How a Zeeman field on C6 polarizes the rest of 4-borylaniline

4-Borylaniline, C₆H₈BN, is the planar ring C(NH₂)–CH–CH–C(BH₂)–CH–CH, numbered 1 to 6 in that order, with N7 on C1 and B8 on C4. The ring atoms lie on a circle in the yz plane, with z pointing from its centre to C1 and numbers increasing from +z towards +y, and outside bonds are radial (120° angles within substituents). Its bonds, and their symmetric copies, are C1–C2 = 1.42, C2–C3 = 1.39, C3–C4 = 1.42, C1–N7 = 1.37, C4–B8 = 1.53, N–H = 1.01, C–H = 1.09 and B–H = 1.19 Å. Ĥ is the Coulomb Hamiltonian of 8 π electrons (48 more are frozen) in 8 orbitals: π₁² π₂² π₃² π₄² of Hartree–Fock (RHF) in cc-pVDZ, and the 4 virtual π combinations closest to the STO-3G space. Its rounded integrals define a finite-basis problem, not the continuum one. Energies are in Eh, with totals counted from E(RHF) = −311.017 Eh. The Fock levels are π₁ −0.538 (36% on N7), π₂ −0.445 (36% on N7), π₃ −0.341 (27% each on C2 and C6), π₄ −0.290 (29% on C4), π₅ 0.173 (45% on B8), π₆ 0.246 (27% each on C3 and C5), π₇ 0.329 (38% on B8) and π₈ 0.485 (24% on C4). Percentages are uncertified weights of orbitals on atoms and, below, of vectors in excitations i → a of the RHF determinant (only the largest are listed).

ψ is the lowest of 924 ¹A₁ states (in C₂v), with energy E₀. Let O_b be the π spin S_z on atom b, in Löwdin-orthogonalized projections of the valence STO-3G functions. Adding −εO_a to Ĥ, where a is C6, changes ⟨O_b⟩ by εR_b to first order. Bound R_b, first when b is B8. Bounds are rounded outwards. Widths are taken from the printed bounds; other table entries, intermediate steps and diagnostics use unrounded values.

As an exception, the self-response's ratio to the uncoupled one comes from the printed numbers. Its range is rounded outwards.

R_b = 2⟨f|K⁻¹|g⟩, where K = Ĥ − E₀, and f and g are O_aψ and O_bψ, both triplets. An untimed diagonalization, then verified, supplies ψ and the gap in K ⪰ Δ for each symmetry in which f has a part:
symmetry | states | lowest state | Δ | f consists of | ‖f‖ | ‖g‖ | ⟨f, g⟩
³A₁ | 1176 | 66% π₄ → π₅ | 0.180 | 49% π₃ → π₆ and 10% π₄ → π₈ | 0.2875 | 0.2085 | 0.0009
³B₂ | 1176 | 42% π₃ → π₅ | 0.237 | 24% π₃ → π₈ and 23% π₄ → π₆ | 0.2671 | 0 | 0

For any x and y, with residuals r = f − Kx and s = g − Ky, J = ⟨f, y⟩ + ⟨x, s⟩ is off by ⟨r|K⁻¹|s⟩. As ‖2K⁻¹ − 1/Δ‖ ≤ 1/Δ, R_b lies in 2J + (⟨r, s⟩ ± ‖r‖‖s‖)/Δ, summed over symmetries (Barnsley–Robinson). With x = y = 0 this is (0.0008837 ± 0.2875×0.2085)/0.180 ≈ [−0.33, 0.34]. Taking x = f/ω, with f's mean excitation energy ω = 0.274 and 0.318, and y likewise, gives 0.0149 + (0.002329 ± 0.1360×0.06003)/0.180 ≈ [−0.018, 0.074]. Later rows make J stationary in larger spaces: the span of O_cψ over all atoms c, or excitations of the determinant. Widths are relative to the uncertified R_b = 0.0380.
x and y | dimension | ms | 2J | centre shift | ± | R_b | relative width | R_a
x = y = 0 | 0 | 18 | 0 | 0.005 | 0.333 | [−0.33, 0.34] | 1760% | [0.00, 1.53]
x ∝ f, y ∝ g | 2 | 23 | 0.0149 | 0.0129 | 0.0454 | [−0.018, 0.074] | 242% | [1.05, 1.32]
span of all O_cψ | 7 | 27 | 0.0248 | 0.0167 | 0.0301 | [0.011, 0.072] | 161% | [1.07, 1.33]
singles | 16 | 41 | 0.026 | 0.026 | 0.246 | [−0.20, 0.30] | 1320% | [0.87, 2.01]
up to doubles | 172 | 36 | 0.02 | 0.033 | 0.225 | [−0.18, 0.28] | 1210% | [0.95, 1.96]
up to triples | 748 | 42 | 0.0378 | 0.0014 | 0.0178 | [0.021, 0.057] | 95% | [1.150, 1.237]
up to quadruples | 1604 | 80 | 0.0374 | 0.0025 | 0.0091 | [0.030, 0.050] | 53% | [1.157, 1.197]
up to quintuples | 2180 | 130 | 0.0379581 | −0.0000166 | 0.0000486 | [0.037892, 0.037991] | 0.26% | [1.16117, 1.16129]

Pooling the symmetries, with one gap and total norms, would make the doubles' interval 1.2 times as wide. The 7 vectors made from the correlated ψ give an interval 7.5 times narrower than the 172 excitations of the determinant.

For all atoms, beside the uncertified sum over uncoupled RHF orbitals:
b | bonds from C6 | ⟨f, g⟩ | uncoupled | x ∝ f, y ∝ g | span of all O_cψ | up to quintuples | first of all the trial spaces to fix the sign
C6 | 0 | 0.1540 | 0.362 | [1.05, 1.32] | [1.07, 1.33] | [1.16117, 1.16129] | x ∝ f, y ∝ g
C1 | 1 | −0.0609 | −0.109 | [−0.60, −0.35] | [−0.61, −0.39] | [−0.46914, −0.46899] | x ∝ f, y ∝ g
C5 | 1 | −0.0879 | −0.171 | [−0.87, −0.58] | [−0.88, −0.60] | [−0.70971, −0.70960] | x ∝ f, y ∝ g
C2 | 2 | 0.0113 | 0.001 | [0.09, 0.36] | [0.10, 0.37] | [0.20738, 0.20750] | x ∝ f, y ∝ g
C4 | 2 | 0.0111 | 0.002 | [0.07, 0.31] | [0.12, 0.35] | [0.20581, 0.20596] | x ∝ f, y ∝ g
N7 | 2 | −0.0066 | −0.020 | [−0.112, −0.026] | [−0.117, −0.049] | [−0.079693, −0.079615] | x ∝ f, y ∝ g
C3 | 3 | −0.0219 | −0.058 | [−0.50, −0.21] | [−0.52, −0.25] | [−0.35417, −0.35406] | x ∝ f, y ∝ g
B8 | 3 | 0.0009 | −0.006 | [−0.018, 0.074] | [0.011, 0.072] | [0.037892, 0.037991] | span of all O_cψ

Alternation of the sign with the number of bonds provably fails at N7 and B8. The uncoupled estimate has the wrong sign at B8. By the best bounds on R_a, the self-response is 3.20 to 3.21 times the uncoupled one.